The head of the 2 ← 0 band of ¹²⁷I¹⁹F

For the ¹Σ⁺ state of ¹²⁷I¹⁹F, let ρ = r/(1.915 Å) > 0 be the scaled bond length and z = 1 − 1/ρ. At rotational quantum number J, in cm⁻¹,

H_J = 0.2782(−d²/dρ² + J(J + 1)/ρ²) + V, V = 345100z² − 495000z³ − 336000z⁴ − 1467000z⁵ + 17000000z⁶.

The constant B = 0.2782 belongs to the reduced mass 16.525 u. V was fitted to CCSD(T)/def2-TZVPP energies from 1.72 to 2.25 Å (rms error 3 cm⁻¹ about its unrounded minimum) and made to keep a single well outside that range; the rounded numbers define H_J.

Its eigenvalues are E(v, J), v = 0, 1, …. The R branch has lines R(J) = E(2, J + 1) − E(0, J). Find a J at which they stop rising and turn back, and prove it. All claims are about this model, not about experiment.

Bounds, including derived ones, are rounded outwards (lower ones down, upper ones up). Widths come from the rounded bounds, not all of which are printed.

An uncertified grid solution has rotational constants B₀ = 0.277281 and B₂ = 0.273551. With m = J + 1 the lines are then near 1218.47 + 0.550832m − 0.00373m², highest at J ≈ 72.8. The centrifugal term −4Dm³, with D = 0.2782²/345100 = 2.24×10⁻⁷, moves this to 71.0, and the grid's own lines peak at J = 70. A proof needs opposite signs for

R(70) − R(69) = E(2, 71) − E(2, 70) − E(0, 70) + E(0, 69),
R(71) − R(70) = E(2, 72) − E(2, 71) − E(0, 71) + E(0, 70).

Upper bounds alone decide neither. Sharp lower bounds up to v = 2 need a rough one on v = 3. Sturm's theorem gives V ≥ 243000z² on z < 1. This Kratzer potential has the exact levels 243000·(1 − g/n²), with g = 243000/0.2782 = 873472.322 and n = v + ½ + √(g + (J + ½)²). Hence E(3, 69) ≥ 3131.3 (n = 940.677983), E(3, 70) ≥ 3169.4 (n = 940.752672), E(3, 71) ≥ 3208 (n = 940.828423) and E(3, 72) ≥ 3247.2 (n = 940.905234).

At J = 71, the 3 functions ρ^(1090.8 + k) exp(−1080ρ), k = 0, 1, 2, have Ritz values θ = 1720.59, 2324.03, 2920.61, rounded up. The residuals (H − θᵢ)φᵢ of the Ritz vectors have the Gram matrix

G ≈ [153.7, −76.81, 27.01; −76.81, 599.8, −243.1; 27.01, −243.1, 1460].

The distances to 3208 are d = 1487, 884.0, 287.4. Lehmann's lower bounds are the eigenvalues of the matrix form of Temple's formula,

θᵢδᵢⱼ − Gᵢⱼ/√(dᵢdⱼ) ≈ [1720.48, 0.07, −0.04; 0.07, 2323.35, 0.48; −0.04, 0.48, 2915.53],

namely E(0, 71) ≥ 1720.47, E(1, 71) ≥ 2323.34 and E(2, 71) ≥ 2915.53.

The table's first two rows take their upper bounds from ρ^1090.8 to ρ^1092.8, times exp(−1080ρ), and each later row adds one power at either end. Widths of enclosures are relative to 2B = 0.5564, the spacing of lines near the band's origin. Bounds that are not printed are kept to 7 decimals. Lehmann's times leave out optimizing the Kratzer potential and the exponents.

lower bounds | width of E(0, 71) | width of E(2, 71) | R(70) − R(69) | R(71) − R(70) | time
Kratzer | 8820% | 40100% | [−273, 273] | [−272, 273] | 300 ms
Lehmann, 3 functions | 22% | 913% | [−6, 6] | [−6, 6] | 20 ms
Lehmann, 5 functions | 0.014% | 867% | [−4.9, 4.9] | [−4.9, 4.9] | 20 ms
Lehmann, 7 functions | 0.00041% | 1.7% | [−0.004, 0.017] | [−0.012, 0.008] | 30 ms
Lehmann, 9 functions | 1.8×10⁻⁵% | 0.051% | [0.00620, 0.00675] | [−0.00190, −0.00129] | 30 ms
Lehmann, 11 functions | 1.8×10⁻⁵% | 0.0018% | [0.006474, 0.006495] | [−0.001592, −0.001571] | 40 ms
Lehmann, 13 functions | 1.8×10⁻⁵% | 3.6×10⁻⁵% | [0.0064842, 0.0064847] | [−0.0015816, −0.0015811] | 50 ms

Both signs are first decided with 9 functions. The last row gives

J | E(0, J) | E(2, J + 1) | R(J)
69 | [1642.9387240, 1642.9387241] | [2881.2937781, 2881.2937782] | [1238.3550540, 1238.3550542]
70 | [1681.4483653, 1681.4483654] | [2919.8099038, 2919.8099040] | [1238.3615384, 1238.3615387]
71 | [1720.4990748, 1720.4990749] | [2958.8590320, 2958.8590321] | [1238.3599571, 1238.3599573]

So the R branch of ¹²⁷I¹⁹F turns back at J = 70, about 19.9 cm⁻¹ above the band's origin. The rigid estimate 72.8 is 3 lines too late, and the corrected one, 71.0, is 1 line too late.

Gaps and ratios use the printed bounds unless stated. Intermediate decimals and uncertified values are each rounded from full precision, but the formula for the lines and both estimates of J use the printed constants.